Local-energy lower bounds in the M = 0⁺ sector of charges −1, −1, +2 with masses 3, 1, 2 in a plane

Particles 1, 2 and 3 have charges −1, −1, +2 and masses 3, 1, 2, and move in a continuous plane, with 1/r potentials. With ħ = 1,
H = p₁²/6 + p₂²/2 + p₃²/4 − 2/r₁ − 2/r₂ + 1/r₁₂,
where r₁ and r₂ are measured from particle 3 and p₃ = −p₁ − p₂.
The M = 0⁺ sector has angular momentum 0 and even parity under reflection. Its continuum starts at E∞ = −9.6, the 1s energy of the pair (1, 3), whose reduced mass is 1.2. Bound the bottom E₁ of its spectrum from below without knowing any higher level, with gaps relative to the binding energy B = E∞ − E₁.

Bounds and the final range are rounded outwards (lower ends down, upper ends up). Gaps come from the printed numbers.

Barta's inequality. Take φ = exp(−S), which needn't be normalizable. Writing ψ = φf gives ⟨H⟩ = ∫ |φ|² Σᵢ|∇ᵢf|²/(2mᵢ) + ⟨Hφ/φ⟩, so E₁ is at least the infimum of the local energy Hφ/φ = V + Σᵢ(ΔᵢS − |∇ᵢS|²)/(2mᵢ). The poles of the potential V cancel if S's slope in each distance is exactly that pair's reduced mass times its attraction, divided by ½ (in a plane), here 1.2 × 2/0.5, (2/3) × 2/0.5 and −0.75 × 1/0.5. That gives S₀ = 4.8r₁ + (8/3)r₂ − 1.5r₁₂ and, with θᵢ the angle at particle i,
Hφ/φ = −493/30 + 2.4 cos θ₁ + 4 cos θ₂ − 6.4 cos θ₃.
This is least on a straight line, since a stationary triangle would need all three cosines' coefficients to share a strict sign. With particle 1, 2 or 3 in the middle it is −637/30, −733/30 or −109/30, so E₁ ≥ −733/30. Dropping the repulsion and p₃² gives −32, which is worse. From above, 140 Hylleraas terms give E₁ ≤ −11.649, which sets the scale B ≈ 2.049.

Cubic corrections. Take S = S₀ + P/(ℓ² + r₁² + r₂²) with ℓ = 0.7, where the cubic P leaves those slopes unchanged wherever two particles meet. Hφ/φ is concave in P, so the best P solves a convex problem. Its terms were dropped one at a time, always the one least missed on a sample of triangles. The table admits them in the reverse order, and gives the best bound so far:
term added | E₁ ≥ | gap/B
r₁₂² | −733/30 | 6.2
r₁(r₂² − r₁₂²) | −21.26 | 4.7
r₂³ | −18.43 | 3.3
r₁³ | −17.66 | 2.9
r₂(r₁² − r₁₂²) | −17.53 | 2.9
r₁₂³ | −17.13 | 2.7
[r₁r₂(r₁ + r₂ − r₁₂) + r₁₂(r₁² + r₂²)/2] | −16.34 | 2.3
r₂² | −16.25 | 2.2
r₁₂(r₁² − r₂²) | −16.04 | 2.1
r₁² | −15.95 | 2.1
With all the terms, ℓ = 0.1 gives −18.84, ℓ = 0.3 gives −16.75 and ℓ = 2 gives −18.36.

Certificates. Clearing denominators turns Hφ/φ − E into a polynomial of degree 11, and its Bernstein coefficients are checked to be nonnegative on boxes of size and shape that cover all triangles, however large. With P's coefficients rounded, which can cost a little,
P = 0.86r₁₂² − 1.7r₁(r₂² − r₁₂²) proves E₁ ≥ −21.26;
P = 1.5r₁₂² − 0.84r₁³ − 0.84r₂³ − 0.51r₁(r₂² − r₁₂²) proves E₁ ≥ −17.68;
P = 0.257r₂² + 1.48r₁₂² − 3.05r₁³ − 2.01r₂³ − 1.36r₁₂³ − 1.28r₁(r₂² − r₁₂²) − 2.15r₂(r₁² − r₁₂²) + 0.982r₁₂(r₁² − r₂²) + 2.17[r₁r₂(r₁ + r₂ − r₁₂) + r₁₂(r₁² + r₂²)/2] proves E₁ ≥ −16.06. On a few triangles, the local energy of S₀ compares as follows with that for the last P, whose three parts use the unrounded slopes:
r₁, r₂, r₁₂ | Hφ/φ for S₀ | S's three slopes | V | terms linear in S | quadratic term | Hφ/φ
0.2, 0.4, 0.2 | −21.2 | 4.55, 1.81, −0.339 | −10.0 | 10.8 | −15.1 | −14.3
0.2, 0.4, 0.6 | −3.6 | 4.68, 1.73, 0.778 | −13.3 | 9.4 | −10.3 | −14.2
0.2, 1, 0.8 | −21.2 | 4.98, 0.0804, 0.695 | −10.75 | 10.61 | −9.77 | −9.91
0.4, 0.2, 0.2 | −24.4 | 3.28, 2.62, −0.0988 | −10.0 | 14.2 | −14.1 | −9.9
0.4, 0.6, 0.8 | −9.7 | 4.08, 0.992, 0.962 | −7.1 | 1.5 | −9.5 | −15.1
0.4, 2, 2 | −12.9 | 5.26, −0.0588, 0.189 | −5.5 | 5.4 | −11.6 | −11.7
0.8, 1, 0.2 | −21.2 | 3.49, 1.74, −0.848 | 0.50 | 0.12 | −10.36 | −9.74
1, 0.4, 0.8 | −19.6 | 1.72, 2.59, 1.16 | −5.75 | 5.94 | −8.28 | −8.09

What holds the cubic bound down at ℓ = 0.7. The dual optimum (uncertified) is a distribution over the triangles where Hφ/φ is least. Each row merges nearby triangles and shows the heaviest:
weight | r₁, r₂, r₁₂
38% | 0.331, 0.464, 0.714
24% | 0.137, 0.137, ≈ 0 (flat)
17% | 0.022, 0.339, 0.317 (flat)
10% | infinitely large, as 1.00 : 1.00 : ≈ 0 (flat)
5% | 0.284, ≈ 0, 0.284 (flat)
4% | infinitely large, as 1.00 : ≈ 0 : 1.00 (flat)
2% | all others

Higher degrees. Take S = S₀ + P/(ℓ² + r₁² + r₂²)ⁿ, with P of degree 2n + 1 and ℓ from a coarse scan:
n | coefficients | ℓ | E₁ ≥ | gap/B | seconds
1 | 10 | 0.7 | −15.95 | 2.1 | 0.7
2 | 40 | 0.3 | −12.39 | 0.36 | 4
3 | 98 | 0.2 | −11.837 | 0.092 | 30
So −11.837 ≤ E₁ ≤ −11.649. The binding energy lies between 2.049 and 2.237.